Temple's inequality by Wick ordering in two dimensions

(a) A particle in two dimensions has H = −∇² + V with V = x⁴/10 − x²y²/10 + y⁴/4 + x² − xy/2 + 4y² (ħ²/2m = 1). E₀ is its lowest energy. Enclose E₀ from the mean and variance of H in a Gaussian.
(b) As in (a), with V = x⁴/10 − x²y²/10 + y⁴/4 + x² − xy + 4y².

Bounds are rounded outwards (lower ones down, upper ones up), and energy variances are rounded up. Gaps and percentages come from the rounded numbers as printed.

(a) The ground state is unchanged by every reversal of coordinates that keeps V; let E₁ be the next such level. With V₀ = x² + 4y²,
  V − V₀ = (1/10)(x² − y²/2 − 5/4)² + (9/40)(y² − 5/6)² + (1/4)(x − y)² − 5/16
V₀'s first such excited state is the one that grows as x² times its Gaussian, at 1 + 2 + 2 + 2 = 7, so E₁ ≥ 7 − 5/16 > 33/5 = ρ. If E₁ ≥ ρ, then (H − E₀)(H − ρ) ≥ 0, so a state of mean energy η < ρ and variance σ² gives Temple's bounds η − σ²/(ρ − η) ≤ E₀ ≤ η.

If a Gaussian φ² gives x the variance α, the Wick powers :x²: = x² − α, :x³: = x³ − 3αx and :x⁴: = x⁴ − 6αx² + 3α² are orthogonal, with ⟨(:xⁿ:)²⟩ = n!αⁿ. Mixed powers are their products. In them, the constant term of Hφ/φ is η and the rest gives σ².

Take φ = e^(−x²/2 − y²), with variances (1/2, 1/4). Then
  Hφ/φ = x⁴/10 − x²y²/10 + y⁴/4 − xy/2 + 3
    = (1/10):x⁴: − (1/10):x²y²: + (1/4):y⁴: + (11/40):x²: − (1/2):xy: + (13/40):y²: + 199/64
  σ² = (1/10)²(3/2) + (1/10)²(1/16) + (1/4)²(3/32) + (11/40)²(1/2) + (1/2)²(1/8) + (13/40)²(1/8) ≤ 0.104
with 36% of that from :x²:. So η = 199/64 and E₀ ≥ 199/64 − 0.104/(33/5 − 199/64) > 3.0795.

So 3.0795 ≤ E₀ ≤ 3.1094, a gap of 0.97% of the zero-point energy. Numerically (uncertified) E₀ ≈ 3.09476. On the same scale the lower bound misses it by 0.49%, and the upper by 0.47%.

(b) With V₀ = x² + 9y²/4,
  V − V₀ = (1/10)(x² − y²/2 − 5/3)² + (9/40)(y² − 5/27)² + (1/3)(x − 3y/2)² + 11y²/12 − 185/648
V₀'s first such excited state is the one that grows as x² times its Gaussian, at 1 + 3/2 + 2 + 2 = 13/2, so E₁ ≥ 13/2 − 185/648 > 31/5 = ρ.

Take φ = e^(−x²/2 − y²), with variances (1/2, 1/4). Then
  Hφ/φ = x⁴/10 − x²y²/10 + y⁴/4 − xy + 3
    = (1/10):x⁴: − (1/10):x²y²: + (1/4):y⁴: + (11/40):x²: − :xy: + (13/40):y²: + 199/64
  σ² = (1/10)²(3/2) + (1/10)²(1/16) + (1/4)²(3/32) + (11/40)²(1/2) + (1/8) + (13/40)²(1/8) ≤ 0.198
with 63% of that from :xy:. So η = 199/64 and E₀ ≥ 199/64 − 0.198/(31/5 − 199/64) > 3.045.

Take φ = e^(−9x²/16 − y²), with variances (4/9, 1/4). Then
  Hφ/φ = x⁴/10 − x²y²/10 + y⁴/4 − 17x²/64 − xy + 25/8
    = (1/10):x⁴: − (1/10):x²y²: + (1/4):y⁴: − (23/960):x²: − :xy: + (119/360):y²: + 26801/8640
  σ² = (1/10)²(2048/2187) + (1/10)²(4/81) + (1/4)²(3/32) + (23/960)²(32/81) + (1/9) + (119/360)²(1/8) ≤ 0.141
with 79% of that from :xy:. So η = 26801/8640 and E₀ ≥ 26801/8640 − 0.141/(31/5 − 26801/8640) > 3.056.

So 3.056 ≤ E₀ ≤ 3.102, a gap of 1.5% of the zero-point energy. Numerically (uncertified) E₀ ≈ 3.0816. On the same scale the lower bounds 3.045 and 3.056 miss it by 1.2% and 0.83%, and the upper bounds 3.110 and 3.102 by 0.92% and 0.66%.